Nucleation of superconductivity in a film in a reversing magnetic field

The linearized Ginzburg–Landau operator H = −∂²/∂x² + (−i∂/∂y − A(x))² + V(x) acts in the continuum strip, with ∂ψ/∂x = 0 at x = 0 and ∂ψ/∂x = 0 at x = 2. The field B = A′ is 1 for 0 < x < 1 and −1 for 1 < x < 2, and A(0) = 0. V is 0.5 for 0 < x < 1, and otherwise 0. Enclose E, the bottom of the spectrum.

Bounds are rounded outwards (lower ones down, upper ones up), and the least values of G and the parabolas' minima are rounded down. Gaps come from the printed numbers.

Here A = x and −x + 2 in turn. For ψ = e^(iky)f(x), the potential for f is (A − k)² + V, with lowest level E(k).

From above, take f = 12 + 4x − x² on 0 < x < 2.
x | ∫f² | ∫f′² | ∫Af² | ∫A²f²
0 to 1 | 2813/15 | 28/3 | 3017/30 | 7267/105
1 to 2 | 3683/15 | 4/3 | 721/6 | 8303/105
The best k is ⟨A⟩ ≈ 0.5097, with energy 0.0246 + 0.3424 − 0.2598 + 0.2165 (the last from V), so E ≤ 0.324.

At k = 0.5, for any continuous F, expanding ∫(f′ + Ff)² ≥ 0 bounds E(k) by the least of G = F′ − F² + (A − 0.5)² + V.
x | F | G | least
0 to 0.25 | −0.32x | 0.43 − x + 0.8976x² | 0.236
0.25 to 0.5 | −0.02 − 0.24x | 0.5096 − 1.0096x + 0.9424x² | 0.240
0.5 to 0.75 | −0.02 − 0.24x | 0.5096 − 1.0096x + 0.9424x² | 0.239
0.75 to 1 | 0.01 − 0.28x | 0.4699 − 0.9944x + 0.9216x² | 0.242
1 to 1.25 | −0.51 + 0.24x | 2.2299 − 2.7552x + 0.9424x² | 0.258
1.25 to 1.5 | −0.56 + 0.28x | 2.2164 − 2.6864x + 0.9216x² | 0.258
1.5 to 1.75 | −0.56 + 0.28x | 2.2164 − 2.6864x + 0.9216x² | 0.260
1.75 to 2 | −0.42 + 0.2x | 2.2736 − 2.832x + 0.96x² | 0.257
The boundary terms have the right sign, as F(0) = 0 ≥ 0 and F(2) = −0.02 ≤ 0, so E(0.5) ≥ 0.236, against an uncertified estimate of 0.312.

A ranges from 0 to 1, and beyond those k the potential only rises. In between, E(k) − k² is a minimum of functions linear in k, so it's concave and lies above its chords. Fine step potentials bound E(k) at each node:
k | E(k) ≥ | parabola below E back to the last node (rounded) | its minimum
0 | 0.552 | – | –
0.5 | 0.312 | k² − 0.9800k + 0.5520 | 0.311 at 0.49
1 | 0.556 | k² − 1.0120k + 0.5680 | 0.311 at 0.51
The weakest stretch, 0 to 0.5, gives E ≥ 0.311.

Finite elements at k = 0.498 give E ≤ 0.312510. Adding nodes where the bound is weakest, with each E(k) bounded to five places:
nodes | weakest k | lower | gap/max abs(B) | seconds
2 | 0.50 | 0.3040 | 0.0085 | 0.05
4 | 0.51 | 0.312439 | 7.1e-5 | 0.08
With 4 nodes, the parabolas stay above the unrounded upper bound outside [0.4, 1], so any minimizing k lies there.

At k = 0.498, ⟨x⟩ ≈ 1.10, ⟨(A − k)²⟩ ≈ 0.0829 and E″ ≈ 1.9, and the regions hold 0.4178 and 0.5822 of the state (uncertified).